A waveguide of width 4 with two bulges

x | 0 | 6 | 9 | 11 | 14 | 20
ceiling | 4 | 5 | 8 | 5 | 8 | 4
floor | 0 | 0 | 0 | 0 | 0 | 0

Two hard walls run straight between these heights, and level beyond them. Bound the eigenvalues λₙ of −∇² below the continuum.

Bounds are rounded outwards (lower ones down, upper ones up), and all levels with the potential V are rounded down. Gaps and percentages come from the printed numbers, and those over 300% keep two significant digits.

The continuum's edge is π²/16 = 0.6168503. A cross-section of width w costs at least V = π²/w², so the lowest level of −f″ + Vf is a lower bound. Trial states f(x) times the local transverse ground state instead see W = V + (π²(a² + ab + b²)/3 + (a − b)²/4)/w², where a and b are the floor's and ceiling's slopes. So every level of −f″ + Wf is an upper bound (Born–Huang).

x | w | a, b | Ww²
0 to 6 | 4 to 5 | 0, 1/6 | 109π²/108 + 1/144 = 9.968
6 to 9 | 5 to 8 | 0, 1 | 4π²/3 + 1/4 = 13.41
9 to 11 | 8 to 5 | 0, −3/2 | 7π²/4 + 9/16 = 17.83
11 to 14 | 5 to 8 | 0, 1 | 4π²/3 + 1/4 = 13.41
14 to 20 | 8 to 4 | 0, −2/3 | 31π²/27 + 1/9 = 11.44

At the energy edge − κ², the solution that decays on the left starts with f′/f = κ. By Sturm, a level lies lower exactly if f has a node or ends with f′/f < −κ. In unit steps, integrate with each step's least V at κ = 0.62, and with its largest W at κ = 0.48. The integration carries unrounded values.

to x | w there | least V | f′/f | largest W | f′/f
1 | 25/6 | 0.568 | 0.592 | 0.623 | 0.484
2 | 13/3 | 0.526 | 0.558 | 0.574 | 0.454
3 | 9/2 | 0.487 | 0.524 | 0.531 | 0.413
4 | 14/3 | 0.453 | 0.490 | 0.492 | 0.368
5 | 29/6 | 0.422 | 0.458 | 0.458 | 0.322
6 | 5 | 0.395 | 0.427 | 0.427 | 0.274
7 | 6 | 0.274 | 0.329 | 0.536 | 0.331
8 | 7 | 0.201 | 0.223 | 0.372 | 0.238
9 | 8 | 0.154 | 0.116 | 0.274 | 0.097
10 | 13/2 | 0.154 | 0.032 | 0.422 | 0.120
11 | 5 | 0.234 | 0.032 | 0.713 | 0.375
12 | 6 | 0.274 | 0.071 | 0.536 | 0.382
13 | 7 | 0.201 | 0.037 | 0.372 | 0.266
14 | 8 | 0.154 | −0.042 | 0.274 | 0.116
15 | 22/3 | 0.154 | −0.127 | 0.213 | −0.061
16 | 20/3 | 0.184 | −0.203 | 0.257 | −0.209
17 | 6 | 0.222 | −0.269 | 0.318 | −0.355
18 | 16/3 | 0.274 | −0.310 | 0.402 | −0.524
19 | 14/3 | 0.347 | −0.284 | 0.525 | −0.783
20 | 4 | 0.453 | −0.107 | 0.715 | −1.660

The first ends above −0.62 with no node, so no level is below 0.2324. The second ends below −0.48, so λ₁ ≤ 0.3865. These and finer steps give these levels, where with V only the first is a bound:

step | levels with V | with W
1 | 0.2349, 0.3400, 0.5024, 0.5960 | 0.3832, 0.4954, 0.61537
1/4 | 0.2584, 0.3604, 0.5270, 0.60819 | 0.3501, 0.4549, 0.5936
1/32 | 0.2659, 0.3672, 0.5344, 0.61137 | 0.3412, 0.4442, 0.5859

Cutting off a lead 1.5 widths down with a Robin wall of coefficient κ leaves a tail that costs at least its threshold minus κ². So λₙ is at least the smaller of that and the cut region's n-th level, which finite elements bound by Lehmann–Goerisch. The same functions, with tails that decay at the rate κ, give upper bounds. Binding is the edge minus the upper bound.

n | κ | lower | upper | binding/edge | gap/binding
1 | 0.5593 | 0.303916 | 0.303921 | 50.7% | 0.0016%
2 | 0.4633 | 0.402148 | 0.402151 | 34.8% | 0.0014%
3 | 0.2407 | 0.558858 | 0.558868 | 9.40% | 0.017%
4 | 0.01379 | 0.6166579 | 0.6166597 | 0.031% | 0.94%

Neumann cuts at x = 0 and 20 leave level 5 at or above 0.7748, so exactly four levels lie below the edge. Of the binding energies of the first four, in steps of 1/32, V gives 112%, 116%, 142% and 2900%, and W gives 88%, 80%, 53% and nothing.